Moment hierarchy for the transverse-field Ising ferromagnet on the square-kagome lattice, J = (−1, −0.6), h = 3.5

Spins 1/2 with Pauli matrices X, Y, Z sit on the infinite square-kagome lattice (corner-sharing triangles around squares and octagons). Its 2D cell has six sites (A1, A2, B1 to B4), and B2(0,1) is B2 shifted by (0,1) cells. Each cell's twelve bonds form two symmetry classes:
class 1, J₁ = −1: A1–B1, A1–B2(0,1), A1–B3, A1–B4(0,1), A2–B1(−1,0), A2–B2(−1,0), A2–B3, A2–B4 (making a connected net)
class 2, J₂ = −0.6: B1–B2, B1–B3, B2–B4, B3–B4 (making squares)
H = Σ J ZᵢZⱼ − h Σ Xᵢ counts each bond once, with h = 3.5. Bound the ground-state energy per site, e.

Bounds and proved ranges are rounded outwards (lower ends down, upper ends up). Gaps and percentages come from the printed numbers.

Let z₁, z₂ be the means of ⟨ZZ⟩ over each class and x(A), x(B) those of ⟨X⟩ over each letter's sites. Then e = −(4/3)z₁ − 0.4 z₂ − (7/6)x(A) − (7/3)x(B). Squares give a first bound. Products are symmetrized, so that anticommuting strings cancel, and a string outside H is bounded by ±1.
Call A1 site 0 and B1, B3, B2(0,1), B4(0,1) sites 1 to 4, with T₁ = Z₀Z₁+Z₀Z₂+Z₀Z₃+Z₀Z₄ and T₂ = X₀. For V = −1.12 + 0.14 T₁ + T₂,
  0 ≤ V² = 1.2544 − 0.3136 T₁ − 2.24 T₂ + 0.0196 T₁² + 0.28 T₁T₂ + T₂².
On average T₁ = 4z₁, T₂ = x(A), T₁² ≤ 12 + 4z₂, T₁T₂ = 0 and T₂² = 1, so −1.2544 z₁ + 0.0784 z₂ − 2.24 x(A) ≥ −2.4896.
Call B1 site 0 and A1, A2(1,0), B2, B3 sites 1 to 4, with T₁ = Z₀Z₁+Z₀Z₂, T₂ = Z₀Z₃+Z₀Z₄ and T₃ = X₀. For V = −1.11 + 0.16 T₁ + 0.09 T₂ + T₃,
  0 ≤ V² = 1.2321 − 0.3552 T₁ − 0.1998 T₂ − 2.22 T₃ + 0.0256 T₁² + 0.0288 T₁T₂ + 0.32 T₁T₃ + 0.0081 T₂² + 0.18 T₂T₃ + T₃².
On average T₁ = 2z₁, T₂ = 2z₂, T₃ = x(B), T₁² ≤ 4, T₁T₂ ≤ 2 + 2z₁, T₁T₃ = 0, T₂² ≤ 4, T₂T₃ = 0 and T₃² = 1, so −0.6528 z₁ − 0.3996 z₂ − 2.22 x(B) ≥ −2.4245.
Multiplying by 0.5159 and 1.051 and adding gives e ≥ −3.83254 + R, with the remainder R = −0.0001 z₁ − 0.02047 z₂ − 0.01106 x(A) − 0.00012 x(B) (rounded away from zero). Since z₁ ≤ 1, z₂ ≤ 1, x(A) ≤ 1 and x(B) ≤ 1, R ≥ −0.03175. So e ≥ −3.8643.

Any state bounds e from above. These repeat a unit along the given cell vectors, perhaps with commuting or disjoint gates on top, so that interval arithmetic can evaluate them on the infinite lattice.
optimized unit | repeated by | e ≤
six unentangled spins | (1,0) (0,1) | −3.5 + 10⁻⁶
six spins with 12 commuting gates exp(−iθSᶻSᶻ), one a bond, in local axes | (1,0) (0,1) | −3.6207
two 12-site clusters | (2,−2) (1,1) | −3.5953
two 12-site clusters joined by four 4-site gates | (2,−2) (1,1) | −3.6259

The matrix ⟨P†Q⟩ over any list of operators is positive semidefinite in every state. A ground state averaged over symmetries keeps its energy, so entries can be equated under translations and 8 point operations, and many vanish or coincide by spin symmetries and time reversal. Optimizing over the remaining entries, or moments, is a semidefinite program, whose dual certificate is verified in interval arithmetic. Lists are centred on A1 and B1, with 1 included, and reach is the sum of an operator's sites' distances from the centre, in bonds. For example, with A1, B1, B3, B2(0,1) as sites 0 to 3, the matrix's real part includes
P \ Q | Z₀ | Z₁ | Z₂ | Z₃ | iY₀
Z₀ | 1 | z₁ | z₁ | z₁ | x(A)
Z₁ | z₁ | 1 | z₂ | ⟨Z₁Z₃⟩ | 0
Z₂ | z₁ | z₂ | 1 | ⟨Z₂Z₃⟩ | 0
Z₃ | z₁ | ⟨Z₁Z₃⟩ | ⟨Z₂Z₃⟩ | 1 | 0
iY₀ | x(A) | 0 | 0 | 0 | 1

rung | operators added (how many at each centre) | moments | e ≥ | relative gap to −3.6259 | uncertified z₁, z₂, x(A), x(B) | seconds
1 | X, Y, Z to reach 1 (15+15); H's own bond strings to reach 1 (4+4) | 31 | −3.6786 | 1.5% | 0.28, 0.22, 0.91, 0.93 | <0.1
2 | X, Y, Z to reach 2 (39+36); H's own bond strings to reach 4 (20+18) | 163 | −3.6380 | 0.33% | 0.20, 0.16, 0.93, 0.95 | <0.1
3 | other Pauli strings on bonds to reach 2 (48+48) | 422 | −3.6331 | 0.20% | 0.19, 0.15, 0.94, 0.95 | 0.2
4 | products of spins two steps apart to reach 2 (108+99) | 1049 | −3.6324 | 0.18% | 0.19, 0.14, 0.94, 0.96 | 1
5 | three-spin products to reach 2 (162+162) | 1332 | −3.6323 | 0.18% | 0.19, 0.14, 0.94, 0.96 | 2
6 | X, Y, Z to reach 4 (123+123); H's own bond strings to reach 8 (70+70) | 6888 | −3.6289 | 0.083% | 0.17, 0.13, 0.95, 0.96 | 52
Three-spin products live on connected triples.

Starting from rung 5's −3.6323, each group of operators is either dropped or extended by one shell, and the extensions' gains were used to choose rung 6:
operators | e ≥ if dropped | next reach (how many) | moments | e ≥ if extended
X, Y, Z | −3.6323 | 3 (69+72) | 2670 | −3.6293
H's own bond strings | −3.6323 | 5 (32+30) | 1876 | −3.6317
other Pauli strings on bonds | −3.6323 | 3 (112+112) | 2579 | −3.6321
products of spins two steps apart | −3.6324 | 3 (180+189) | 2869 | −3.6322
three-spin products | −3.6324 | not run | – | –
Of the extensions that were run, that of X, Y, Z gains most, 0.003 or 47% of that rung's gap.

Rung 6 raises the −3.8643 worked out above to −3.6289, with a separate certificate that isn't printed. So −3.6289 ≤ e ≤ −3.6259, which is 0.1259 to 0.1289 below the unentangled state's −3.5. Quantum Monte Carlo on 864 sites at temperature 1/10 gives an uncertified −3.6289 ± 0.0008. Minimizing and maximizing a mean under rung 5 and e ≤ −3.6259 bounds it too.
symmetry-averaged mean | rung 6, uncertified | best trial state | proved range
z₁ | 0.173 | 0.164 | 0.138 to 0.237
z₂ | 0.130 | 0.121 | 0.081 to 0.205
x(A) | 0.948 | 0.952 | not run
x(B) | 0.960 | 0.964 | 0.929 to 0.975
ZZ on A1–B2 (2 steps) | 0.043 | not run | 0.004 to 0.137
ZZ on A1–A2 (2 steps) | 0.050 | not run | 0.005 to 0.160
ZZ on A1–B1(−1,0) (3 steps) | 0.018 | not run | −0.068 to 0.154
ZZ on A1–A1(0,1) (3 steps) | 0.024 | not run | not run
ZZ on A1–A1(1,0) (4 steps) | 0.012 | not run | not run

At other values of h, rung 5 and a state with commuting gates, its repeating unit and angles chosen afresh for each row, give these bounds, beside the rung's uncertified means:
h | e ≥ | e ≤ | relative gap | z₁ | z₂ | x(A) | x(B) | ZZ on A1–B2
0.5 | −1.7699 | −1.7698 | 0.0057% | 0.98 | 0.98 | 0.13 | 0.16 | 0.98
1.5 | −2.0699 | −2.0658 | 0.20% | 0.80 | 0.77 | 0.42 | 0.48 | 0.79
2.5 | −2.7219 | −2.6855 | 1.4% | 0.38 | 0.33 | 0.81 | 0.84 | 0.29
4.5 | −4.5975 | −4.5931 | 0.096% | 0.13 | 0.09 | 0.97 | 0.98 | 0.03
5.5 | −5.5777 | −5.5755 | 0.039% | 0.10 | 0.07 | 0.98 | 0.99 | 0.02
7.5 | −7.5556 | −7.5547 | 0.012% | 0.07 | 0.05 | 0.99 | 0.99 | 0.01